Random springs in a harmonic two-sublattice square lattice: the zero-point energy

Atoms of mass 1 (A) and 2 (B) on the infinite two-sublattice square lattice (A and B sites alternate as on a chessboard) have one displacement x each. An A site (1/2 of all) has 4 neighbours, and a B site has 4 neighbours. A bond costs ½K(x_i − x_j)², with K = 1. Independently, with probability 1/3, each bond has its stiffness multiplied by 9.
Bound the quantum ground-state energy per atom, e, with ħ = 1.

Bounds and ranges, including those in percent, are rounded outwards (lower ends down, upper ends up). Gaps and other percentages come from the printed bounds.

Let ξ = 1 or 9 be the factor on a bond's stiffness, so that ξ_k = ⟨ξᵏ⟩ = 11/3, 83/3, 731/3, 6563/3. With D the force-constant matrix in mass-weighted coordinates, e = ½ tr √D per atom. This is 0.8188 to 0.8190 if every ξ = 1, and 2.4566 to 2.4568 if every ξ = 9. It is jointly concave in the ξ's and, as a trace norm, jointly convex in their square roots. By Jensen's inequality, the uniform crystal with ξ = 11/3 gives e ≤ 1.569, and that with ξ = 25/9 = ⟨√ξ⟩² gives e ≥ 1.364. The latter is also the energy of two pure domains, up to rounding.

At most μ₀ = 1 mode per atom can have ω > 0. The moments μ_k = tr Dᵏ per atom are sums over closed walks on the springs. Staying on one has the weight K(1/m_i + 1/m_j), and stepping to another at the same atom ±K/m. Using one bond j times brings a factor ξ_j:
μ₁ = 3ξ₁ = 11
μ₂ = (9/2)ξ₂ + (15/2)ξ₁² = 676/3
μ₃ = (27/4)ξ₃ + (135/4)ξ₁ξ₂ + (27/2)ξ₁³ = 5734
μ₄ = (81/8)ξ₄ + (135/2)ξ₁ξ₃ + (321/8)ξ₂² + (249/2)ξ₁²ξ₂ + (59/4)ξ₁⁴ = 13133873/81

Now 2e sums ω over the modes, and μ_k sums ω²ᵏ. By Hölder's inequality, e ≤ ½√(μ₀μ₁) ≤ 1.6584 and e ≥ ½√(μ₁³/μ₂) ≥ 1.2151. Polynomials that are nonnegative for ω ≥ 0 and have no odd power beyond ω, summed over the modes, do better:
(ω − 2)²(ω − 5)²(ω² + 14ω + 59) = ω⁶ − 68ω⁴ + 2211ω² − 6860ω + 5900 ≥ 0, so 13720e ≤ 5900μ₀ + 2211μ₁ − 68μ₂ + μ₃, or e ≤ 1.5039.
ω(ω − 3)²(ω − 6)²(11ω³ + 198ω² + 1251ω + 2916) = 11ω⁸ − 1026ω⁶ + 33291ω⁴ − 539460ω² + 944784ω ≥ 0, so 1889568e ≥ 539460μ₁ − 33291μ₂ + 1026μ₃ − 11μ₄, or e ≥ 1.3399.

Such polynomials with n double roots need the moments up to μ_2n, and the best roots are Gauss nodes. The moments are exact, from an expansion in the fluctuations of ξ with the listed number of terms.
n | μ_2n/μ_(2n−1) | terms | e ≥ | e ≤ | gap/upper bound | seconds from n − 1 to n
2 | 28.3 | 222 | 1.357 | 1.503 | 9.7% | 0.002
3 | 32.0 | 1638 | 1.415 | 1.479 | 4.3% | 0.004
4 | 34.5 | 11416 | 1.437 | 1.472 | 2.4% | 0.02
5 | 36.4 | 76856 | 1.4471 | 1.4677 | 1.4% | 0.2
6 | 37.8 | 506640 | 1.4538 | 1.4658 | 0.82% | 1
7 | 38.9 | 3294360 | 1.4567 | 1.4651 | 0.57% | 20
In all, 1.4567 ≤ e ≤ 1.4651.

The random mixture lies 6.7% to 7.4% above two pure domains. At other probabilities, with n = 6:
probability | μ₁ | μ₂ | e ≥ | e ≤ | excess over domains
0.1 | 5.4 | 64.8 | 1.0133 | 1.0253 | 3.1% to 4.4%
0.25 | 9 | 162 | 1.3017 | 1.3141 | 5.9% to 7.0%
0.5 | 15 | 372 | 1.7396 | 1.7497 | 6.2% to 6.9%
0.75 | 21 | 642 | 2.1216 | 2.1282 | 3.6% to 4.0%
0.9 | 24.6 | 832.8 | 2.3258 | 2.3310 | 1.4% to 1.7%